Casimir bounds for Mn₁₀Fe₅ as a ring of 5 linked triangles

Sites 1, 3, 4, 6, 7, 9, 10, 12, 13, 15 are Mn²⁺ (s = 5/2); sites 2, 5, 8, 11, 14 are Fe³⁺ (s = 5/2). H = Σ J Sᵢ·Sⱼ over 20 bonds (model values, cm⁻¹):
J = 20 on 1–2, 2–3, 4–5, 5–6, 7–8, 8–9, 10–11, 11–12, 13–14, 14–15
J = 6 on 1–3, 4–6, 7–9, 10–12, 13–15
J = 2 on 1–15, 3–4, 6–7, 9–10, 12–13
Bound E₀, the lowest of its 4.7×10¹¹ energies, by splitting H into solvable pieces.

Bounds are rounded outwards (lower ones down, upper ones up). Gaps, the slack and its shares come from the printed numbers.

If H is a sum of pieces, E₀ is at least the sum of their lowest eigenvalues. S(A) sums the spins on the sites A, so S(A)² = Σ s(s+1) + 2Σ Sᵢ·Sⱼ. Two such spins of sizes a and b, coupled to c (written a ⊗ b → c), have S(A)·S(B) = [c(c+1) − a(a+1) − b(b+1)]/2. Images are under the 10 symmetries generated by (1 3)(4 15)(5 14)(6 13)(7 12)(8 11)(9 10) and (1 4 7 10 13)(2 5 8 11 14)(3 6 9 12 15).

Minimizing each bond, E₀ ≥ −10×20×(5/2)×(5/2 + 1) − 5×6×(5/2)×(5/2 + 1) − 5×2×(5/2)×(5/2 + 1) = −2100. That would need S₁·S(2,3,15) = −3×8.75 = −26.25, below its minimum −21.25.

A star is a site with some of its neighbours. A linear program shares the couplings among stars:
  S₁·S(2,3,15) ≥ −(5/2)×(15/2 + 1) = −21.25 [10 images]
  2 S₁·S(2,3) ≥ −2×(5/2)×(5 + 1) = −30 [10 images]
  17 S₂·S(1,3) ≥ −17×(5/2)×(5 + 1) = −255; likewise S₅·S(4,6), S₈·S(7,9), S₁₁·S(10,12) and S₁₄·S(13,15)
Pairs in several pieces get their full J: 17 + 2 + 1 = 20 on 1–2; 2×2 + 2×1 = 6 on 1–3; 2×1 = 2 on 1–15 (and pairs equivalent by symmetry). So E₀ ≥ −10×21.25 − 10×30 − 5×255 = −1787.5. No weights do better: ⟨Sᵢ·Sⱼ⟩ = −7.5 on 1–2, 1–3, 2–3, 4–5, 4–6, 5–6, 7–8, 7–9, 8–9, 10–11, 10–12, 11–12, 13–14, 13–15, 14–15; −6.25 on 1–15, 3–4, 6–7, 9–10, 12–13 obeys all such inequalities at this energy. But it makes S(1,2,3)² = 26.25 + 2×(−3×7.5) = −18.75, below its minimum 0.75.

Adding triangles:
  S₁·S(2,15) ≥ −(5/2)×(5 + 1) = −15 [10 images]
  3 S(1,2,3)² ≥ 3×(1/2)×(3/2) = 2.25; likewise S(4,5,6)², S(7,8,9)², S(10,11,12)² and S(13,14,15)²
  13 S₂·S(1,3) ≥ −13×(5/2)×(5 + 1) = −195; likewise S₅·S(4,6), S₈·S(7,9), S₁₁·S(10,12) and S₁₄·S(13,15)
Pairs in several pieces get their full J: 13 + 6 + 1 = 20 on 1–2; 2×1 = 2 on 1–15 (and pairs equivalent by symmetry). Subtract the squares' s(s+1) terms, 45×8.75 = 393.75. So E₀ ≥ −10×15 + 5×2.25 − 5×195 − 393.75 = −1507.5.

S(A)², S(B)² and S(A)·S(B) commute, so mixed pieces are solvable too, bonded or not:
  S₁·S(2,15) ≥ −(5/2)×(5 + 1) = −15 [10 images]
  19 S₂·S(1,3) + 3 S(1,3)² is least at 5/2 ⊗ 5 → 5/2: 19×(−15) + 3×30 = −195 [5 images]
Pairs in several pieces get their full J: 19 + 1 = 20 on 1–2; 2×1 = 2 on 1–15 (and pairs equivalent by symmetry). Subtract the squares' s(s+1) terms, 30×8.75 = 262.5. So E₀ ≥ −10×15 − 5×195 − 262.5 = −1387.5.

Any state's mean energy bounds E₀ from above. A collinear state with 2, 4, 6, 8, 10, 12, 14 down frustrates 1–3, 1–15, 4–6, 7–9, 10–12, 13–15 and gives −10×125 − 4×12.5 + 12.5 + 5×37.5 = −1100. In a coupled state Sᵢ acts as gᵢS(A) (projection theorem), with g = 1 at first. Joining A to B adds the energy K times the product S(A)·S(B), where K = Σ J gᵢgⱼ over the bonds between them:
  Align S(1,3) to 5: g = 1/2, inner bonds 6×6.25 = 37.5.
  Align S(4,6) to 5: g = 1/2, inner bonds 6×6.25 = 37.5.
  Align S(7,9) to 5: g = 1/2, inner bonds 6×6.25 = 37.5.
  Align S(10,12) to 5: g = 1/2, inner bonds 6×6.25 = 37.5.
  Align S(13,15) to 5: g = 1/2, inner bonds 6×6.25 = 37.5.
  S(13,15) with S₁₄, 5 ⊗ 5/2 → 5/2: product (8.75 − 30 − 8.75)/2 = −15, K = 2×20×(1/2) = 20, energy −300; g scales by (30 − 15)/8.75 = 12/7 and −5/7.
  S(7,9) with S₈, 5 ⊗ 5/2 → 5/2: product (8.75 − 30 − 8.75)/2 = −15, K = 2×20×(1/2) = 20, energy −300; g scales by (30 − 15)/8.75 = 12/7 and −5/7.
  S(1,3) with S₂, 5 ⊗ 5/2 → 5/2: product (8.75 − 30 − 8.75)/2 = −15, K = 2×20×(1/2) = 20, energy −300; g scales by (30 − 15)/8.75 = 12/7 and −5/7.
  S(4,6) with S₅, 5 ⊗ 5/2 → 5/2: product (8.75 − 30 − 8.75)/2 = −15, K = 2×20×(1/2) = 20, energy −300; g scales by (30 − 15)/8.75 = 12/7 and −5/7.
  S(1,2,3) with S(7,8,9), 5/2 ⊗ 5/2 → 5: product (30 − 8.75 − 8.75)/2 = 6.25, K = 0, energy 0; g scales by 1/2 and 1/2.
  S(10,12) with S₁₁, 5 ⊗ 5/2 → 5/2: product (8.75 − 30 − 8.75)/2 = −15, K = 2×20×(1/2) = 20, energy −300; g scales by (30 − 15)/8.75 = 12/7 and −5/7.
  S(1,2,3,7,8,9) with S(4,5,6), 5 ⊗ 5/2 → 5/2: product (8.75 − 30 − 8.75)/2 = −15, K = 2×2×(3/7)×(6/7) = 72/49, energy −1080/49; g scales by (30 − 15)/8.75 = 12/7 and −5/7.
  S(10,11,12) with S(13,14,15), 5/2 ⊗ 5/2 → 2: product (6 − 8.75 − 8.75)/2 = −5.75, K = 2×(6/7)×(6/7) = 72/49, energy −414/49; g scales by 1/2 and 1/2.
  S(1…9) with S(10…15), 5/2 ⊗ 2 → 1/2: product (0.75 − 8.75 − 6)/2 = −7, K = 2×2×(3/7)×(36/49) = 432/343, energy −432/49.
So E₀ ≤ 5×37.5 − 5×300 − 1080/49 − 414/49 − 432/49 < −1351.8, with S = 1/2.

method | certified E₀ | relative gap to −1365.0
20 bonds | ≥ −2100.0 | 54%
+ 45 stars | ≥ −1787.5 | 31%
+ 5 triangles | ≥ −1507.5 | 10%
15 pieces as above | ≥ −1387.5 | 1.6%
SDP, ⟨O†O⟩ ≥ 0 for O linear in the spins (14 moments, <0.1 s) | ≥ −1563.6 | 15%
SDP, O quadratic (609 moments, 1 s) | ≥ −1368.1 | 0.23%
collinear | ≤ −1100.0 | 19%
coupled | ≤ −1351.8 | 0.97%
matrix-product state (80 multiplets kept, S = 1/2, 5 s) | ≤ −1365.0 | 0

Uncertified ⟨Sᵢ·Sⱼ⟩, averaged over images, in the matrix-product state (coupled state in brackets): −7.44 (−7.50) on 1–2, 6.03 (6.25) on 1–3, −5.76 (−3.93) on 1–15. The last split's slack, −1365 + 1387.5 = 22.5, divides among its pieces by how far their means in that state (from unrounded correlations) exceed their minima:
piece | mean | minimum | share with images
S₁·S(2,15) | −13.2 | −15 | 80%
19 S₂·S(1,3) + 3 S(1,3)² | −194.11 | −195 | 20%